Forces and potentials from energy bounds for ¹Σ⁺, ³Σ⁺, ³Π and ¹Π in LiHe³⁺ at R = 0.6 bohr

Two electrons move in the continuum around fixed nuclei: Li and He are a distance R apart, where R = 0.6. In atomic units Ĥ = h₁ + h₂ + 1/r₁₂, with h = −∇²/2 − 3/r_Li − 2/r_He. Energies omit the nuclear repulsion, 6/0.6 = 10. The point group is C∞v, of whose rotations about the z axis only multiples of 45° are used to sort the states. In each of the sectors ¹Σ⁺ (totally symmetric), ³Σ⁺, ³Π (transforming like x) and ¹Π, the levels are E₀ ≤ E₁ ≤ …, with each multiplet counted once. What does an enclosure of E₀ prove about the exact state?

Bounds are rounded outwards (lower ones and ρ down, upper ones up), and the factor 2λ + 2c − s is rounded up. Relative widths come from the printed numbers.

Certified lower bounds on the levels of h include −8.038 (1σ), −3.826 (2σ), −2.836 (1π), −2.464 (3σ), −1.552 (4σ), −1.406 (2π) and −1.303 (3π). Their sums bound the levels of Ĥ, as the repulsion is positive. Bazley's projection, 1/r₁₂ ≥ (Q r₁₂ Q)⁻¹ with Q spanned by the pairs of 41 orbitals, restores part of it:

sector | some low configurations without repulsion | Bazley's E₀ ≥ | Bazley's E₁ ≥
¹Σ⁺ | (1σ)² −16.076, 1σ 2σ −11.864, 1σ 3σ −10.502 | −14.308 | −10.496
³Σ⁺ | 1σ 2σ −11.864, 1σ 3σ −10.502, 1σ 4σ −9.590 | −10.834 | −9.816
³Π | 1σ 1π −10.874, 1σ 2π −9.444, 1σ 3π −9.341 | −10.000 | −8.948
¹Π | 1σ 1π −10.874, 1σ 2π −9.444, 1σ 3π −9.341 | −9.888 | −8.946

A normalized ψ of K correlated Gaussians has λ = ⟨Ĥ⟩ and r = (Ĥ − λ)ψ. Even with half its kinetic energy, h is certified to stay above −12.7. So with T the electrons' kinetic energy and any s > 0, Ĥ + c ≥ (T + s)/2 for c = 25.4 + s/2. Given ρ ≤ E₁ and μ ≥ ⟨r|(Ĥ + c)⁻¹|r⟩, the weighted Temple inequality bounds λ − E₀ by ε = μ(ρ + c)/(ρ − λ). Where Bazley's bound on E₀ is closer, ε is the distance to that. The part χ of ψ orthogonal to the exact state lies above ρ and has ⟨χ|Ĥ − E₀|χ⟩ ≤ ε, so ‖χ‖² ≤ b = ε/(ρ − λ) and ⟨χ|T|χ⟩ ≤ τ = 2ε + (2λ + 2c − s)b. By hydrogen's inequality ⟨χ|1/r|χ⟩ ≤ ‖χ‖‖∇χ‖, its 1/r₁₂ is at most √(bτ), and its Σ1/r over both electrons twice that. For an operator A ≥ 0, √⟨A⟩ obeys the triangle inequality, so the exact mean lies between the two values (√⟨ψ|A|ψ⟩ ± √⟨χ|A|χ⟩)², once the larger is divided by 1 − b. Each step is rounded outwards, with μ covering the rounding of λ, and each ± has one more unit in its last digit for the rounding of the root before it.

¹Σ⁺ has ρ = −10.496, s = 5 and c = 27.9. Some smaller bases give:

K | λ | μ | ε | b | τ | √(T in ψ) ± √τ | exact T
32 | −14.19148 | 0.00205 | 0.00966 | 0.00262 | 0.0781 | 2.997 ± 0.281 | [7.3, 10.8]
64 | −14.192191 | 0.000158 | 0.000744 | 0.000202 | 0.00602 | 2.9972 ± 0.0777 | [8.52, 9.46]
128 | −14.1922451 | 1.17×10⁻⁵ | 0.0000551 | 1.50×10⁻⁵ | 0.000447 | 2.9972 ± 0.0213 | [8.85, 9.12]

At K = 256 (21 s), λ = −14.19224882 and μ = 1.35×10⁻⁶. Rounding up, ε = 0.00000636, b = 0.00000636/3.69624882 = 1.73×10⁻⁶, τ = 2·0.00000636 + 22.42·1.73×10⁻⁶ = 5.16×10⁻⁵ and √(bτ) = 9.45×10⁻⁶.

A | mean in ψ | its root ± √(bound in χ) | exact mean | relative width
T | 8.983350 | 2.99722 ± 0.00720 | [8.940, 9.027] | 0.97%
1/r₁₂ | 1.767366 | 1.32942 ± 0.00309 | [1.759, 1.776] | 0.96%
Σ1/r_Li | 5.573997 | 2.36093 ± 0.00436 | [5.553, 5.595] | 0.75%
Σ1/r_He | 4.110487 | 2.02743 ± 0.00436 | [4.092, 4.129] | 0.90%

³Σ⁺ has ρ = −9.816, s = 5 and c = 27.9. Some smaller bases give:

K | λ | μ | ε | b | τ | √(T in ψ) ± √τ | exact T
32 | −10.811 | 0.00627 | 0.023 | 0.0232 | 0.723 | 2.982 ± 0.852 | [4, 16]
64 | −10.8135 | 0.000573 | 0.0104 | 0.0105 | 0.328 | 2.982 ± 0.574 | [5.7, 12.8]
128 | −10.813762 | 5.17×10⁻⁵ | 0.000938 | 0.000941 | 0.0294 | 2.982 ± 0.173 | [7.8, 10.0]

At K = 256 (22 s), λ = −10.813779 and μ = 6.14×10⁻⁶. Rounding up, ε = 0.000112, b = 0.000112/0.997779 = 0.000113, τ = 2·0.000112 + 29.18·0.000113 = 0.00353 and √(bτ) = 0.000632.

A | mean in ψ | its root ± √(bound in χ) | exact mean | relative width
T | 8.88998 | 2.9816 ± 0.0596 | [8.53, 9.25] | 8.1%
1/r₁₂ | 1.00659 | 1.0033 ± 0.0253 | [0.95, 1.06] | 11%
Σ1/r_Li | 4.40218 | 2.0981 ± 0.0357 | [4.25, 4.56] | 7.0%
Σ1/r_He | 3.75190 | 1.9370 ± 0.0357 | [3.61, 3.90] | 7.7%

³Π has ρ = −8.948, s = 5 and c = 27.9 (its Gaussians also reach ³Φ, which Bazley's bound puts above −8.668). Some smaller bases give:

K | λ | μ | ε | b | τ | √(T in ψ) ± √τ | exact T
32 | −9.9880 | 0.00141 | 0.0120 | 0.0116 | 0.382 | 2.613 ± 0.620 | [3.9, 10.6]
64 | −9.98863 | 0.000188 | 0.00343 | 0.00330 | 0.109 | 2.613 ± 0.332 | [5.2, 8.8]
128 | −9.988686 | 4.97×10⁻⁵ | 0.000906 | 0.000871 | 0.0287 | 2.613 ± 0.171 | [5.9, 7.8]

At K = 256 (33 s), λ = −9.988701 and μ = 1.41×10⁻⁵. Rounding up, ε = 0.000257, b = 0.000257/1.040701 = 0.000247, τ = 2·0.000257 + 30.83·0.000247 = 0.00813 and √(bτ) = 0.00142.

A | mean in ψ | its root ± √(bound in χ) | exact mean | relative width
T | 6.82818 | 2.6131 ± 0.0903 | [6.36, 7.32] | 14%
1/r₁₂ | 0.83020 | 0.9112 ± 0.0378 | [0.76, 0.91] | 18%
Σ1/r_Li | 3.89202 | 1.9728 ± 0.0534 | [3.68, 4.11] | 11%
Σ1/r_He | 2.98551 | 1.7279 ± 0.0534 | [2.80, 3.18] | 13%

¹Π has ρ = −8.946, s = 5 and c = 27.9 (its Gaussians also reach ¹Φ, which Bazley's bound puts above −8.668). Some smaller bases give:

K | λ | μ | ε | b | τ | √(T in ψ) ± √τ | exact T
32 | −9.8605 | 0.00154 | 0.0275 | 0.0301 | 0.991 | 2.591 ± 0.997 | [2, 14]
64 | −9.86109 | 0.000327 | 0.00678 | 0.00741 | 0.244 | 2.591 ± 0.495 | [4.3, 9.6]
128 | −9.86120 | 5.24×10⁻⁵ | 0.00109 | 0.00120 | 0.0395 | 2.591 ± 0.200 | [5.7, 7.8]

At K = 256 (29 s), λ = −9.861219 and μ = 1.56×10⁻⁵. Rounding up, ε = 0.000324, b = 0.000324/0.915219 = 0.000355, τ = 2·0.000324 + 31.08·0.000355 = 0.0117 and √(bτ) = 0.00204.

A | mean in ψ | its root ± √(bound in χ) | exact mean | relative width
T | 6.7125 | 2.591 ± 0.110 | [6.1, 7.3] | 18%
1/r₁₂ | 0.88945 | 0.9431 ± 0.0453 | [0.80, 0.98] | 20%
Σ1/r_Li | 3.86235 | 1.9653 ± 0.0640 | [3.61, 4.12] | 13%
Σ1/r_He | 2.93807 | 1.7141 ± 0.0640 | [2.72, 3.17] | 15%

The total energy E is E₀ ∈ [λ − ε, λ] plus the centres' own 10. The virial theorem gives the force on a uniform stretch, −R dE/dR = E + ⟨T⟩:

state | E | E + ⟨T⟩ | dE/dR | the frame tends to
¹Σ⁺ | [−4.1923, −4.1922] | [4.7477, 4.8348] | [−8.06, −7.91] | expand
³Σ⁺ | [−0.8139, −0.8137] | [7.7161, 8.4363] | [−14.1, −12.8] | expand
³Π | [0.0110, 0.0113] | [6.3710, 7.3313] | [−12.3, −10.6] | expand
¹Π | [0.1384, 0.1388] | [6.2384, 7.4388] | [−12.4, −10.3] | expand

The exact means are ordered (with chains of overlapping ones in braces) as follows.
T: {¹Π, ³Π} < {³Σ⁺, ¹Σ⁺}
1/r₁₂: {³Π, ¹Π, ³Σ⁺} < ¹Σ⁺, where ³Π lies below ³Σ⁺
Σ1/r_Li: {¹Π, ³Π} < ³Σ⁺ < ¹Σ⁺
Σ1/r_He: {¹Π, ³Π} < ³Σ⁺ < ¹Σ⁺